Energy bounds for the spin-½ XX chain with random bonds

An infinite chain has spins Sₙ of length ½ (ħ = 1). A bond of type A adds SˣₙSˣₙ₊₁ + SʸₙSʸₙ₊₁ to H, and one of type B adds 0.25 (SˣₙSˣₙ₊₁ + SʸₙSʸₙ₊₁). Each bond is independently A with probability 2/3. Bound the ground-state energy per site, e.

Bounds are rounded outwards (lower ones down, upper ones up). Gaps and percentages come from the printed numbers.

Share each term equally among the windows of three spins that hold it. H is the sum of the windows' operators, so e is at least the mean of their lowest levels.

bonds | frequency | operator | lowest level
AA | 4/9 | 0.5 (Sˣ₁Sˣ₂ + Sʸ₁Sʸ₂) + 0.5 (Sˣ₂Sˣ₃ + Sʸ₂Sʸ₃) | −√2/4 ≈ −0.35355
AB | 2/9 | 0.5 (Sˣ₁Sˣ₂ + Sʸ₁Sʸ₂) + 0.125 (Sˣ₂Sˣ₃ + Sʸ₂Sʸ₃) | −√17/16 ≈ −0.25769
BA | 2/9 | 0.125 (Sˣ₁Sˣ₂ + Sʸ₁Sʸ₂) + 0.5 (Sˣ₂Sˣ₃ + Sʸ₂Sʸ₃) | −√17/16 ≈ −0.25769
BB | 1/9 | 0.125 (Sˣ₁Sˣ₂ + Sʸ₁Sʸ₂) + 0.125 (Sˣ₂Sˣ₃ + Sʸ₂Sʸ₃) | −√2/16 ≈ −0.08839

So e ≥ −0.2815.

On four spins equal shares give −0.2880. Shares may depend on the word, if they still add up along the chain. These optimized and rounded ones do better:

bonds | frequency | operator | lowest level
AAA | 8/27 | 0.3 (Sˣ₁Sˣ₂ + Sʸ₁Sʸ₂) + 0.4 (Sˣ₂Sˣ₃ + Sʸ₂Sʸ₃) + 0.3 (Sˣ₃Sˣ₄ + Sʸ₃Sʸ₄) | −√13/10 ≈ −0.3606
AAB | 4/27 | 0.3 (Sˣ₁Sˣ₂ + Sʸ₁Sʸ₂) + 0.6 (Sˣ₂Sˣ₃ + Sʸ₂Sʸ₃) + 0.05 (Sˣ₃Sˣ₄ + Sʸ₃Sʸ₄) | −√193/40 ≈ −0.3473
ABA | 4/27 | 0.1 (Sˣ₁Sˣ₂ + Sʸ₁Sʸ₂) + 0.1 (Sˣ₂Sˣ₃ + Sʸ₂Sʸ₃) + 0.1 (Sˣ₃Sˣ₄ + Sʸ₃Sʸ₄) | −√5/20 ≈ −0.1118
ABB | 2/27 | 0.1 (Sˣ₁Sˣ₂ + Sʸ₁Sʸ₂) + 0.2 (Sˣ₂Sˣ₃ + Sʸ₂Sʸ₃) + 0.05 (Sˣ₃Sˣ₄ + Sʸ₃Sʸ₄) | −0.125
BAA | 4/27 | 0.1 (Sˣ₁Sˣ₂ + Sʸ₁Sʸ₂) + 0.6 (Sˣ₂Sˣ₃ + Sʸ₂Sʸ₃) + 0.3 (Sˣ₃Sˣ₄ + Sʸ₃Sʸ₄) | −√13/10 ≈ −0.3606
BAB | 2/27 | 0.1 (Sˣ₁Sˣ₂ + Sʸ₁Sʸ₂) + 0.8 (Sˣ₂Sˣ₃ + Sʸ₂Sʸ₃) + 0.05 (Sˣ₃Sˣ₄ + Sʸ₃Sʸ₄) | −√265/40 ≈ −0.4070
BBA | 2/27 | 0.1 (Sˣ₂Sˣ₃ + Sʸ₂Sʸ₃) + 0.1 (Sˣ₃Sˣ₄ + Sʸ₃Sʸ₄) | −√2/20 ≈ −0.0707
BBB | 1/27 | 0.2 (Sˣ₂Sˣ₃ + Sʸ₂Sʸ₃) + 0.05 (Sˣ₃Sˣ₄ + Sʸ₃Sʸ₄) | −√17/40 ≈ −0.1031

So e ≥ −0.2768.

From above, cut the chain into blocks in symmetrized ground states, so that cut bonds average to zero. For example, open blocks have ground energies −0.500 for A, −0.125 for B, −1.118 for AAA, −0.800 for AAB, −1.008 for ABA, −0.637 for ABB, −0.559 for BAB and −0.280 for BBB. Cuts chosen from left to right, each after seeing the bonds of the longest allowed block and the next bond, give e ≤ −0.206 for blocks of up to 2 spins, −0.234 for 4, −0.244 for 6, −0.248 for 8 and −0.250 for 10.

In the optimized lower bounds below, each window may pass to the next any operator on their common spins, which can beat the shares printed above. A gap is the distance to −0.250, as a fraction of |e| ≈ 0.250.

spins | words | equal shares | gap | optimized | gap | time
3 | 4 | −0.2815 | 13% | −0.2815 | 13% | 0.2 s
4 | 8 | −0.2880 | 15% | −0.276 | 10% | 0.5 s
5 | 16 | −0.272 | 8.8% | −0.263 | 5.2% | 2 s
6 | 32 | −0.273 | 9.2% | −0.262 | 4.8% | 14 s

Hence −0.262 ≤ e ≤ −0.250. The lower bound comes from the optimized windows of six spins in this table, by a separate certificate that is not printed. As an uncertified estimate, a matrix-product state on a typical sample of 1500 bonds has −0.254 per site, which suggests that roughly 33% of this gap is the upper bound's.